An infinite sheet of corner-sharing squares of BeF₂, with a cell of 6.1 bohr and model ions

The sheet has two perpendicular axes of 6.1 bohr, and each cell holds Be at (0, 0, 0) and F at (1/2, 0, 0), (0, 1/2, 0), given as two fractions of those axes and a height z in bohr. The atoms are clamped model ions, with Z = 2, r_c = 1 for Be, and Z = 7, r_c = 0.49 for F. They repel as point charges, and attract an electron by −Z[erf(2r/r_c + 2) + erf(2r/r_c − 2)]/2r. Electrons, N = 16 per cell, move in all of three-dimensional space with kinetic energy p²/2 and repulsion 1/r (atomic units). Bound the ground-state energy per cell, e, in the limit of large periodic supercells. Then do the same for a second geometry (trigonal-prismatic (1H) layer), with N = 16. That sheet has two axes of 4.6 bohr at 120°, and each cell holds Be at (0, 0, 0) and F at (1/3, 2/3, 1.95), (1/3, 2/3, −1.95), given as two fractions of those axes and a height z in bohr.

Bounds are rounded outwards (lower ones down, upper ones up). Gaps, percentages and bounds on energy differences come from the printed numbers.

From below. Replace the repulsion by erf(r/s)/r with s = 1, which is smaller and has a positive Fourier transform. Its energy then lies above its tangent at any reference charge (Onsager). Neutralize each ion by Gaussian clouds ∝ exp(−r²/w²), with the charges Be 1 (w = 2) + 1 (w = 3.1); F 3.9 (w = 1.2) + 3.1 (w = 1.1). The electrons become independent, and a cloud of charge q adds q erf(r/√(w² + s²))/r to its ion's potential, which makes it short-ranged:

r | 0.3 | 0.6 | 1 | 2 | 3
Be | 0.69 | 0.41 | −0.19 | −0.29 | −0.084
F | 1.9 | −3.7 | −2.5 | −0.23 | −0.013

The constants per cell are −N/(s√π) = −9.027 for the electrons' self-energy, −29.467 for the clouds', and 2.892 from the leftover repulsions Σqq′ erfc(d/√(w² + w′² + s²))/d between sites at distance d. They come from these pairs, at unrounded d:

pair | d | number per cell | energy
Be–F | 3.050 | 4 | 2.742
F–F | 4.313 | 4 | 0.068
Be–Be | 6.100 | 2 | 0.035
Be–F | 6.820 | 8 | 0.044
others | – | – | 0.003

Neumann walls can only lower the levels, so cut space at a centred slab of thickness 12. Outside it the potential exceeds −0.0018, so nothing there lies below the Fermi level, −0.00770. Each screened ion's potential is negative from the walls on, so adding its mirror images lowers the potential inside and makes it periodic. Those bands are certified with 4248 cosine and plane waves, where a Schur complement for the others costs 0.034, and on 36 k-points, where concavity in k costs 0.12. With both allowances they sum to at least −8.213, and the occupied ones, with all but the farthest waves' part of that complement, are:

band | parity | near k = 0 | sampled range | electrons | energy
1 | even in z | −1.384 | −1.384 to −1.355 | 2 | −2.735
2 | even in z | −1.324 | −1.351 to −1.324 | 2 | −2.681
3 | even in z | −0.349 | −0.455 to −0.349 | 2 | −0.773
4 | even in z | −0.328 | −0.337 to −0.260 | 2 | −0.589
5 | odd in z | −0.272 | −0.272 to −0.192 | 2 | −0.460
6 | even in z | −0.117 | −0.239 to −0.111 | 2 | −0.371
7 | odd in z | −0.122 | −0.180 to −0.122 | 2 | −0.323
8 | even in z | −0.069 | −0.144 to −0.008 | 2 | −0.161
The energies total −8.093. Concavity, the farthest waves and rounding take off another 0.120.

From above. Take Bloch orbitals that vanish on the walls (4055 waves, periodic parts frozen around each of 9 k-points). Confining the electric field to the slab can only raise its energy (Thomson), which bounds the electrostatics by an Ewald sum over mirror images, whose cores only repel. The freezing damps exchange at separation r by no more than a factor 1 − (r/10)², and what lies beyond is negative and dropped.

trial state | kinetic | ions and Hartree ≤ | exchange ≤ | e ≤ | time
unpolarized | 17.241 | −46.727 | −6.957 | −36.44 | 10 s

The lower bound depends on the clouds as follows, each with its own s. The sums list the three constants in the order above, and gaps are relative to the trial state's exchange energy.

clouds | s | constants + bands | e ≥ | gap to −36.44, over 6.957 | time
points (w = 0) | 1.6 | −5.642 − 35.967 + 0.135 − 7.505 | −48.98 | 180% | 16 s
Be 2 (w = 2.5); F 7 (w = 1.2) | 1 | −9.027 − 28.684 + 2.766 − 8.895 | −43.84 | 106% | 14 s
Be 1 (w = 2) + 1 (w = 3.1); F 3.9 (w = 1.2) + 3.1 (w = 1.1) | 1 | −9.027 − 29.467 + 2.892 − 8.213 | −43.82 | 106% | 14 s

At fixed clouds, s trades two losses, measured here in the best trial state: the dropped repulsion erfc(r/s)/r, mirror images included, and the energy of the density's fluctuations about its mean.

s | dropped repulsion | fluctuations | constants + bands | e ≥
0.45 | 0.617 | 13.6 | −20.060 − 33.255 + 2.498 − 2.907 | −53.73
0.7 | 1.51 | 7.03 | −12.896 − 31.724 + 2.635 − 4.330 | −46.32
1 | 3.05 | 3.86 | −9.027 − 29.467 + 2.892 − 8.213 | −43.82
1.2 | 4.31 | 2.78 | −7.523 − 27.866 + 3.134 − 12.035 | −44.29
1.5 | 6.41 | 1.82 | −6.018 − 25.502 + 3.629 − 18.209 | −46.10

The walls can also be moved in. The spreads are the electrons' uncertified rms z.

slab | potential outside ≥ | e ≥ (Neumann) | spread | e ≤ (Dirichlet) | spread
7 | −0.055 | −43.92 | some at the floor | −36.35 | 0.935
10 | −0.0071 | −43.82 | 0.954 | −36.43 | 0.988
12 | −0.0018 | −43.82 | 0.946 | −36.44 | 0.995

So −43.82 ≤ e ≤ −36.44, a gap of 0.461 per electron. Per cell it is 106% of the trial exchange energy and 20% of the upper bound's size. Narrowing the slab to 7 costs 0.10 below and 0.09 above, and there the proved floor outside, which is not sharp, limits the Fermi level. At s = 1 the two losses make up 41.3% and 52.3% of the gap, and the band sum's allowances 2.1%, which leaves 4.3% for the rest.

The second sheet. With s = 0.99 and the clouds Be 2 (w = 2.4); F 7 (w = 1.2), the pair terms include 2.633 from 6 Be–F at 3.295, 0.063 from 1 F–F at 3.900, 0.172 from 3 Be–Be at 4.600, 0.059 from 6 F–F at 4.600 and 0.076 from 6 Be–F at 5.658. In a slab of 12, the floor outside is −0.00087 and the bands fill to −0.0809:

band | parity | near k = 0 | sampled range | electrons | energy
1 | even in z | −1.459 | −1.459 to −1.415 | 2 | −2.861
2 | odd in z | −1.410 | −1.410 to −1.372 | 2 | −2.769
3 | even in z | −0.458 | −0.470 to −0.401 | 2 | −0.883
4 | even in z | −0.138 | −0.396 to −0.138 | 2 | −0.682
5 | odd in z | −0.194 | −0.367 to −0.188 | 2 | −0.608
6 | even in z | −0.138 | −0.348 to −0.138 | 2 | −0.469
7 | odd in z | −0.081 | −0.295 to −0.081 | 2 | −0.346
8 | odd in z | −0.081 | −0.140 to −0.081 | 2 | −0.228
The energies total −8.846. Concavity, the farthest waves and rounding take off another 0.082.

trial state | kinetic | ions and Hartree ≤ | exchange ≤ | e ≤ | time
unpolarized | 17.538 | −46.922 | −7.088 | −36.47 | 83 s

clouds | s | constants + bands | e ≥ | gap to −36.47, over 7.088 | time
points (w = 0) | 1.6 | −5.642 − 35.967 + 0.102 − 7.498 | −49.01 | 177% | 38 s
Be 2 (w = 2.4); F 7 (w = 1.2) | 0.99 | −9.118 − 28.780 + 3.013 − 8.928 | −43.82 | 104% | 36 s
Be 1 (w = 2) + 1 (w = 2.8); F 7 (w = 1.2) | 0.99 | −9.118 − 28.783 + 3.127 − 9.040 | −43.82 | 104% | 39 s

s | dropped repulsion | fluctuations | constants + bands | e ≥
0.45 | 0.630 | 13.5 | −20.060 − 32.151 + 2.451 − 3.305 | −53.07
0.69 | 1.51 | 7.09 | −13.083 − 30.833 + 2.640 − 4.842 | −46.12
0.99 | 3.10 | 3.83 | −9.118 − 28.780 + 3.013 − 8.928 | −43.82
1.2 | 4.49 | 2.70 | −7.523 − 27.229 + 3.387 − 12.994 | −44.36
1.5 | 6.78 | 1.76 | −6.018 − 25.020 + 4.127 − 19.338 | −46.25

slab | potential outside ≥ | e ≥ (Neumann) | spread | e ≤ (Dirichlet) | spread
9 | −0.065 | −43.95 | 2.09 | −36.24 | 2.03
10 | −0.017 | −43.86 | 2.09 | −36.40 | 2.06
12 | −0.00087 | −43.82 | 2.07 | −36.47 | 2.09

So −43.82 ≤ e ≤ −36.47, a gap of 0.459 per electron. Per formula unit, the second energy minus the first lies between −7.38 and 7.35, though the upper bounds alone differ by −0.03.